Hydrogen in a hard sphere with a field gradient

In atomic units and without spin, H = ½p² − 1/r − 0.6(2z² − x² − y²) in the continuum ball r < 2, with ψ = 0 at its wall. Enclose E, the lowest level with L_z = 1 and odd parity in z. Levels are counted within that sector.

Bounds are rounded outwards (lower ones and floors down, upper ones up). Gaps come from the printed numbers.

Split off U = −0.6(2z² − x² − y²), which is at least −4.8 in the ball. The rest separates, and local energies bound its first levels:
level | orbital | at least | with U = −4.8
1 | 3d | 3.327 | −1.473
2 | 5g | 7.646 | 2.846
3 | 4d | 9.314 | 4.514
4 | 7i | 13.139 | 8.339

Try f = r²(2 − r)Y(2, 1), where Y(ℓ, m) are normalized spherical harmonics with Condon–Shortley signs.
  (2z² − x² − y²)Y(2, 1) = r²[(2/7)Y(2, 1) + (2√6/7)Y(4, 1)], and ⟨r²⟩ = 112/55.
With ⟨½p²⟩ = 9/2 and ⟨1/r⟩ = 3/4, E ≤ 4.5 − 0.75 − 96/275 ≤ 3.401, and the variance is 8.931. Temple's bound E ≥ ⟨H⟩ − variance/(ρ − ⟨H⟩) needs a floor ρ under level 2 but above ⟨H⟩, and 2.846 is too low.

To raise it, replace U by sU − 4.8(1 − s), so that every level rises with s. A floor ρ for one level then stays valid at larger s. There, each negative root of (H − ρ)v = μ(H − ρ)²v in a basis gives a floor ρ + 1/μ for one of the levels below (Lehmann). With 56 polynomials, and each s chosen beforehand from their Ritz values:
s | floor used | new floors, from level 1 | seconds, given the matrices
0.8 | 8.339 for level 4 | 2.037, 6.159, 8.183 | 0.004
1 | 8.183 for level 3 | 2.881, 6.967 | 0.005
With ρ = 6.967 as the floor for level 2, the single function f gives E ≥ 3.4009 − 8.931/3.566 ≥ 0.8. Four orthogonal functions, each normalized, do better:
function | row of H | row of H² | coefficient
r²(2 − r)Y(2, 1) | 3.4009, 1.6830, −0.9103, 0 | 20.4967, 47.4847, −12.0183, −6.3142 | 50
r²(2 − r)(r − 7/5)Y(2, 1) | 1.6830, 10.8215, −0.5647, −0.6980 | 47.4847, 222.4914, −16.5795, −29.6532 | −11
r⁴(2 − r)Y(4, 1) | −0.9103, −0.5647, 8.4339, 4.3150 | −12.0183, −16.5795, 126.6888, 260.0384 | 4
r⁴(2 − r)(r − 11/7)Y(4, 1) | 0, −0.6980, 4.3150, 21.0620 | −6.3142, −29.6532, 260.0384, 968.3067 | −1
That mixture has ⟨H⟩ ≈ 7752.0535/2638 ≈ 2.9386, ⟨H²⟩ ≈ 23475.7853/2638 ≈ 8.8991 and variance 0.264, so 2.873 ≤ E ≤ 2.939.

Lehmann's lower bound is Temple's for the best mixture. Here it and Ritz's upper bound use polynomials in r, x, y and z that vanish at the wall, and Δ ≈ 4.09 is the distance to level 2.
degree | functions | Lehmann from 6.967 | Ritz | gap/Δ | seconds, given the matrices
3 | 1 | 0.8 | 3.5 | 0.66 | 0.004
4 | 2 | 2.86 | 3.04 | 0.044 | 0.004
5 | 4 | 2.869 | 2.924 | 0.013 | 0.005
6 | 6 | 2.8815 | 2.8853 | 9.3e-4 | 0.005
7 | 9 | 2.8815 | 2.8828 | 3.2e-4 | 0.006
9 | 16 | 2.881672 | 2.881686 | 3.4e-6 | 0.005
11 | 25 | 2.88167481 | 2.88167517 | 8.8e-8 | 0.005
The first floor, 2.846, is below E itself.

The best function has ⟨2z² − x² − y²⟩ ≈ 1.02 (f has 0.582), and its largest weights are 0.9640 on Y(2, 1), 0.0356 on Y(4, 1), 3.8e-4 on Y(6, 1) and 1.7e-6 on Y(8, 1) (uncertified).

Scaling the applied field:
factor | steps in s | level 2's floor before | after | lower | upper
0.1 | 0 | 7.166 | 7.166 | 3.29683 | 3.29684
0.3 | 1 | 6.206 | 7.467 | 3.22674 | 3.22675
0.7 | 1 | 4.286 | 7.192 | 3.04950 | 3.04951
1 | 2 | 2.846 | 6.967 | 2.88167 | 2.88168
1.3 | 2 | 1.406 | 6.470 | 2.68173 | 2.68174